Handy–Bessis bounds for the well x⁸ + 0.1x⁵ + 0.5x⁴

A particle on the whole line has H = ½p² + V, with V = x⁸ + 0.1x⁵ + 0.5x⁴ and ħ = m = 1. Bound the lowest level, E₀.

Bounds, including derived ones, are rounded outwards (lower ones down, upper ones up). Widths come from the printed numbers.

The lowest state has no node, so μₜ = ∫xᵗψ dx are the moments of a positive measure. For a test function h, (H − E)h = R with
  R = −0.5h″ + (x⁸ + 0.1x⁵ + 0.5x⁴ − E)h.
At E = E₀, ∫Rψ dx = 0. Taking h = xᵗ gives
  μₜ₊₈ + 0.1μₜ₊₅ + 0.5μₜ₊₄ − Eμₜ − 0.5t(t − 1)μₜ₋₂ = 0
With μ₀ = 1, in terms of E, μ₁, μ₂, μ₃, μ₄, μ₅, μ₆ and μ₇,
  μ₈ = E − 0.5μ₄ − 0.1μ₅
  μ₉ = Eμ₁ − 0.5μ₅ − 0.1μ₆
  μ₁₀ = 1 + Eμ₂ − 0.5μ₆ − 0.1μ₇
  μ₁₁ = −0.1E + 3μ₁ + Eμ₃ + 0.05μ₄ + 0.01μ₅ − 0.5μ₇

Their Hankel matrix must be positive. For instance,
  μ₆μ₈ − μ₇² = Eμ₆ − 0.5μ₄μ₆ − 0.1μ₅μ₆ − μ₇² ≥ 0
Where that fails, some h has R > 0, which the integral above forbids at E₀. At E = 0.6,
  h = x⁴ − 5x² + 6.7
  h″ = 12x² − 10
  R = x¹² − 5x¹⁰ + 0.1x⁹ + 7.2x⁸ − 0.5x⁷ − 2.5x⁶ + 0.67x⁵ + 2.75x⁴ − 3x² + 0.98
R is positive, with minimum 0.083 at x ≈ −0.725. As h > 0 too, the local energy E + R/h exceeds E, and E₀ > 0.6 (Barta).
At E = 0.7,
  h = x⁶ + 5x⁴ − 38x² + 53.1
  h″ = 30x⁴ + 60x² − 76
  R = x¹⁴ + 5x¹² + 0.1x¹¹ − 37.5x¹⁰ + 0.5x⁹ + 55.6x⁸ − 3.8x⁷ − 19.7x⁶ + 5.31x⁵ + 8.05x⁴ − 3.4x² + 0.83
R is positive, with minimum 0.14 at x ≈ −0.590. Also h > 0, so E₀ > 0.7.
At E = 1,
  h = x⁶ − 10x⁴ + 36x² − 37
  h″ = 30x⁴ − 120x² + 72
  R = x¹⁴ − 10x¹² + 0.1x¹¹ + 36.5x¹⁰ − x⁹ − 42x⁸ + 3.6x⁷ + 17x⁶ − 3.7x⁵ − 23.5x⁴ + 24x² + 1
R is positive, with minimum 1.0 at x = 0. Here h changes sign at x ≈ ±1.30. Kept only where h < 0, so that hR < 0, the test function is a trial state of energy below E, so E₀ < 1.
At E = 0.81,
  h = x⁸ − 5x⁶ − 6x⁴ − 0.4x³ + 63x² + 1.3x − 80
  h″ = 56x⁶ − 150x⁴ − 72x² − 2.4x + 126
  R = x¹⁶ − 5x¹⁴ + 0.1x¹³ − 5.5x¹² − 0.9x¹¹ + 60.5x¹⁰ + 0.7x⁹ − 83.85x⁸ + 6.1x⁷ + 7.68x⁶ − 7.35x⁵ + 39.86x⁴ + 0.324x³ − 15.03x² + 0.147x + 1.8
R is positive, with minimum 0.30 at x ≈ 0.475. Here h changes sign at x ≈ −1.54 and 1.46, so E₀ < 0.81.
The table has the best bounds found as more moments are used, each with an exactly checked h. Diagonalization guides the search for E. The interval's width is relative to the first excitation energy, E₁ − E₀ ≈ 2.17.

moments up to | matrix size | E₀ | width | seconds
x⁸ | 5 | ≥ −0.1 | — | 0.02
x¹⁰ | 6 | ≥ −0.1 | — | 0.03
x¹² | 7 | ≥ 0.65 | — | 0.04
x¹⁴ | 8 | [0.724, 0.93] | 0.095 | 0.05
x¹⁶ | 9 | [0.725, 0.797] | 0.033 | 0.06
x²⁰ | 11 | [0.7680, 0.786] | 0.0083 | 0.09
x²⁴ | 13 | [0.7689, 0.7733] | 0.0020 | 0.1
x²⁸ | 15 | [0.77258, 0.77316] | 2.7×10⁻⁴ | 0.2
x³² | 17 | [0.77264, 0.772730] | 4.1×10⁻⁵ | 0.3
x⁴⁰ | 21 | [0.7727010, 0.7727026] | 7.4×10⁻⁷ | 0.5

Any positive factor may multiply both the measure and the test function, which changes the recursion. With moments up to x¹⁴, and factors scaled to the diagonalized state's size:

factor | E₀ | width
exp(−0.5x²) | [0.72, 0.97] | 0.12
exp(−x²) | [0.63, 0.85] | 0.10
exp(−3x²) | [0.72, 1.11] | 0.18
exp(−0.4x⁴) | [0.58, 0.85] | 0.12
exp(−x⁴) | [−147.5, 0.90] | 68
exp(−2x⁴) | ≤ 1.12 | —

None of these factors narrows the interval.

Let E* be the lowest level for V = x⁸ + 0.05x⁵ + 0.5x⁴. With test functions h,
  R = −0.5h″ + (x⁸ + 0.05x⁵ + 0.5x⁴ − E)h
  μₜ₊₈ + 0.05μₜ₊₅ + 0.5μₜ₊₄ − Eμₜ − 0.5t(t − 1)μₜ₋₂ = 0
  μ₈ = E − 0.5μ₄ − 0.05μ₅
  μ₉ = Eμ₁ − 0.5μ₅ − 0.05μ₆
  μ₁₀ = 1 + Eμ₂ − 0.5μ₆ − 0.05μ₇
At E = 0.6,
  h = x⁴ − 5x² + 6.7
  h″ = 12x² − 10
  R = x¹² − 5x¹⁰ + 0.05x⁹ + 7.2x⁸ − 0.25x⁷ − 2.5x⁶ + 0.335x⁵ + 2.75x⁴ − 3x² + 0.98
R is positive, with minimum 0.12 at x ≈ −0.712. Also h > 0, so E* > 0.6.
At E = 1,
  h = x⁶ − 10x⁴ + 36x² − 37
  h″ = 30x⁴ − 120x² + 72
  R = x¹⁴ − 10x¹² + 0.05x¹¹ + 36.5x¹⁰ − 0.5x⁹ − 42x⁸ + 1.8x⁷ + 17x⁶ − 1.85x⁵ − 23.5x⁴ + 24x² + 1
R is positive, with minimum 1.0 at x = 0. Here h changes sign at x ≈ ±1.30, so E* < 1.
Moments up to x⁴⁰ put E* in [0.7729171, 0.7729187], and E* − E₀ in [0.0002145, 0.0002177].